A lower bound on the ³P° energy of Cs⁴⁷⁺ from three moments of the distance between electrons

In Cs⁴⁷⁺, N = 8 electrons move around a fixed nucleus of charge Z = 55. In atomic units their nonrelativistic Hamiltonian is H = Σ h_i + Σ 1/r_ij, with h = −½∇² − Z/r and the second sum over the 28 pairs. We bound E, the lowest energy with total spin S = 1, orbital angular momentum L = 1 and odd parity, in the continuum and not just in a basis set. H conserves those and the z components of S and L, so we fix them all. States and levels of H always mean those of this sector. Working is shown rounded, but the final bounds have been verified in interval arithmetic from the exact integrals. Bounds on E are rounded outwards, and the windows between them come from the printed numbers. Some other working uses unrounded values, so its last digits may not match, and a number printed as zero may only be small.

Shells and pairs
The levels of h are −Z²/2n², which is −1512.5 for the K shell (1s) and −378.125 for the L shell (2s and 2p). Call everything orthogonal to them external, or X. There h ≥ −Z²/18 = −168.1. The lowest occupation of the shells is K²L⁶, with a one-electron energy of −(7/4)Z² = −5293.75. Its only ³P° term comes from the configuration 1s² 2s 2p⁵.

The mean of any function of r₁₂ in a pair state is a combination of the direct and exchange radial integrals F^k and G^k of its k-th Legendre component. For Z = 1 these are:
integral | r₁₂ | 1/r₁₂ | 1/r₁₂²
F⁰(1s,1s) | 35/16 | 5/8 | 2/3
F⁰(1s,2s) | 1007/162 | 17/81 | 0.09007
G⁰(1s,2s) | −896/19683 | 16/729 | 512/10935
F⁰(1s,2p) | 2549/486 | 59/243 | 0.08833
G¹(1s,2p) | −896/2187 | 112/2187 | 256/3645
F⁰(2s,2s) | 2167/256 | 77/512 | 4/105
F⁰(2s,2p) | 2001/256 | 83/512 | 17/420
G¹(2s,2p) | −837/256 | 45/512 | 3/56
F⁰(2p,2p) | 1815/256 | 93/512 | 11/210
F²(2p,2p) | −165/256 | 45/512 | 2/21

They scale as 1/Z, Z and Z². Here are the pair states at Z = 55, with the mean number of pairs that the ³P° term has in each.
pair | number | integrals | ⟨r₁₂⟩ | ⟨1/r₁₂⟩ | ⟨1/r₁₂²⟩
1s² ¹S | 1 | F⁰ | 0.03977 | 34.38 | 2017
1s2s ¹S | 1/2 | F⁰ + G⁰ | 0.1122 | 12.75 | 414.1
1s2s ³S | 3/2 | F⁰ − G⁰ | 0.1138 | 10.34 | 130.8
1s2p ¹P° | 5/2 | F⁰ + (1/3)G¹ | 0.09288 | 14.29 | 338.0
1s2p ³P° | 15/2 | F⁰ − (1/3)G¹ | 0.09784 | 12.42 | 196.4
2s² ¹S | 0 | F⁰ | 0.1539 | 8.271 | 115.2
2s2p ¹P° | 1 | F⁰ + (1/3)G¹ | 0.1223 | 10.53 | 176.5
2s2p ³P° | 4 | F⁰ − (1/3)G¹ | 0.1619 | 7.305 | 68.42
2p² ¹S | 2/3 | F⁰ + (2/5)F² | 0.1242 | 11.92 | 273.7
2p² ³P | 6 | F⁰ − (1/5)F² | 0.1313 | 9.023 | 100.8
2p² ¹D | 10/3 | F⁰ + (1/25)F² | 0.1284 | 10.18 | 170.0
The pairs 2s² ¹S and 2p² ¹S have the same symmetry. The element between them, −G¹(2s,2p)/√3, is 0.03432 for r₁₂ and −2.791 for 1/r₁₂.

The upper bound
Summed over the pairs, the repulsion is 34.38 + (1/2)·12.75 + (3/2)·10.34 + (5/2)·14.29 + (15/2)·12.42 + 10.53 + 4·7.305 + (2/3)·11.92 + 6·9.023 + (10/3)·10.18 = 320.9, so the hydrogenic state has the energy −4972.9. With Z − q in place of Z in its orbitals, it has −(7/4)(Z² − q²) + 5.834(Z − q). That is least at q = 1.67, and gives E ≤ −4977.7. Hydrogenic orbitals with the separate charges 54.6 for 1s, 53.1 for 2s and 51.7 for 2p, made orthogonal in order of n, give E ≤ −4980.7.

A first lower bound
Bazley's inequality says that 1/r₁₂ ≥ Π(Π r₁₂ Π)⁻¹Π for any projector Π on pair states. For each pair we may choose Π according to where the other electrons are, since that commutes with everything that acts on the pair. Take Π to project on the KK, KL or LL pair states, whichever makes the number of K electrons 2. The resulting Hamiltonian conserves the occupation of the shells. With two K electrons, each pair within the K and L shells keeps a repulsion of 1/⟨r₁₂⟩. The exception is 2s² ¹S with 2p² ¹S, whose 2 × 2 matrix has to be inverted. That gives them 6.924 and 8.579, with −1.913 between them. All other pairs keep nothing.

In K²L⁶ the repulsion kept is 25.14 + (1/2)·8.913 + (3/2)·8.784 + (5/2)·10.77 + (15/2)·10.22 + 8.177 + 4·6.175 + (2/3)·8.579 + 6·7.619 + (10/3)·7.786 = 256.6, which gives an energy of −5037.1. In K²L⁵X, the K and L electrons must have spin 1/2 or 3/2. Of such terms, 1s² 2s² 2p³ ⁴S° keeps the least repulsion, 25.14 + 8.913 + 3·8.784 + (3/2)·10.77 + (9/2)·10.22 + 6.924 + (3/2)·8.177 + (9/2)·6.175 + 3·7.619 = 192.4. In the same way, each other occupation that occurs in the sector has a floor under its energy.
occupation | one-electron energy ≥ | lowest term | repulsion kept | floor
K²L⁵X | −5083.7 | 1s² 2s² 2p³ ⁴S° | 192.4 | −4891.3
K²L⁴X² | −4873.6 | 1s² 2s² 2p² with 1s² 2p⁴ ³P | 143.0 | −4730.6
KL⁷ | −4159.4 | – | 0 | −4159.4
KL⁶X | −3949.3 | – | 0 | −3949.3
KL⁵X² | −3739.2 | – | 0 | −3739.2
L⁷X | −2814.9 | – | 0 | −2814.9
L⁶X² | −2604.9 | – | 0 | −2604.9
Of the remaining occupations that symmetry doesn't rule out, K²L³X³ has the lowest floor, −4562.4.
Every floor is higher, so E ≥ −5037.2.

Spending the spare energy
The other occupations have energy to spare, and we can trade it for more repulsion in the lowest one. Write V = 1/r₁₂, W = Π(Π r₁₂ Π)⁻¹Π and Q = 1 − Π. Bazley's inequality loses Δ = ΠVΠ − W. For any operator Y, expanding (1 − r₁₂Y)†V(1 − r₁₂Y) ≥ 0 gives V ≥ Y + Y† − Y†r₁₂Y. With Y = (1 − τ)W + τVΠ, that is V ≥ ΠVΠ − (1 − τ)²Δ + τ(QVΠ + ΠVQ). The last term takes the pair out of Π, and we remove it by completing a square with any κ > 0:
V ≥ ΠVΠ − (1 − τ)²Δ − τ²σ²/κ − κQ, where σ² = ΠV²Π − (ΠVΠ)².
The best τ is Δκ/(Δκ + σ²), which recovers τΔ. In return, a pair that is outside Π now attracts with strength κ. We use this only where the other electrons' shells are those of K²L⁶ less a pair in Π, with its own κ and τ for KK, KL and LL pairs, and keep Bazley's inequality elsewhere.

For example, 1s2p ³P° has Δ = 12.42 − 1/0.09784 = 2.19 and σ² = 196.4 − 12.42² = 42.2. For small κ a class of pairs recovers about κΔ²/σ². Summed over the pairs:
pairs | Δ | σ² | Δ²/σ²
KK | 9.23 | 835 | 0.10
KL | 29.5 | 813 | 1.1
LL | 25.5 | 546 | 1.2

Each other occupation pays for every pair whose removal leaves the same shells as removing a pair from K²L⁶. Its spare energy, the height of its floor above −5037.1, has to cover both that payment and the gain in the bound.
occupation | spare energy | payment
K²L⁵X | 145.8 | 2κ_KL + 5κ_LL
K²L⁴X² | 306.5 | κ_LL
KL⁷ | 877.8 | 7κ_KK + 21κ_KL
KL⁶X | 1088 | κ_KK + 6κ_KL
KL⁵X² | 1298 | κ_KL
L⁷X | 2222 | 7κ_KK
L⁶X² | 2432 | κ_KK

The occupation with the least to spare for each payment is K²L⁵X. A unit of its spare energy buys at first 1.1/2 = 0.54 from KL pairs or 1.2/5 = 0.24 from LL pairs. It pays nothing for KK pairs, so only the other occupations limit κ_KK. We optimize the prices in several forms, to two digits, and note which occupation has the least left over.
form | κ_KK | κ_KL | κ_LL | least left over | gain
all equal | 17 | 17 | 17 | K²L⁵X | 24.0
only KK pairs | 120 | 0 | 0 | KL⁷ | 5.3
only KK and KL pairs | 19 | 34 | 0 | KL⁷ | 17.9
only KK and LL pairs | 120 | 0 | 25 | K²L⁵X | 19.0
all free | 49 | 24 | 14 | K²L⁵X | 27.1

The proof
KK pairs: σ²/κ is 835/49 = 17.0, so take τ = 0.35 ≈ 9.23/(9.23 + 17.0). The loss is 0.65²·9.23 + 0.35²·17.0 = 5.99.
KL pairs: σ²/κ is 813/24 = 33.9, so take τ = 0.47 ≈ 29.5/(29.5 + 33.9). The loss is 0.53²·29.5 + 0.47²·33.9 = 15.8.
LL pairs: σ²/κ is 546/14 = 39.0, so take τ = 0.40 ≈ 25.5/(25.5 + 39.0). The loss is 0.60²·25.5 + 0.40²·39.0 = 15.4.
So K²L⁶ keeps a repulsion of 320.9 − 37.2 = 283.7, for an energy of −5010.1. After paying, the lowest other floors are −4891.3 − 2·24 − 5·14 = −5009.3 for K²L⁵X, −4159.4 − 7·49 − 21·24 = −5006.4 for KL⁷ and −4730.6 − 14 = −4744.6 for K²L⁴X².

Result
−5010.1 ≤ E ≤ −4980.7. The window of 29.4 is 9.2% of the hydrogenic state's repulsion, where Bazley's inequality alone left 56.5.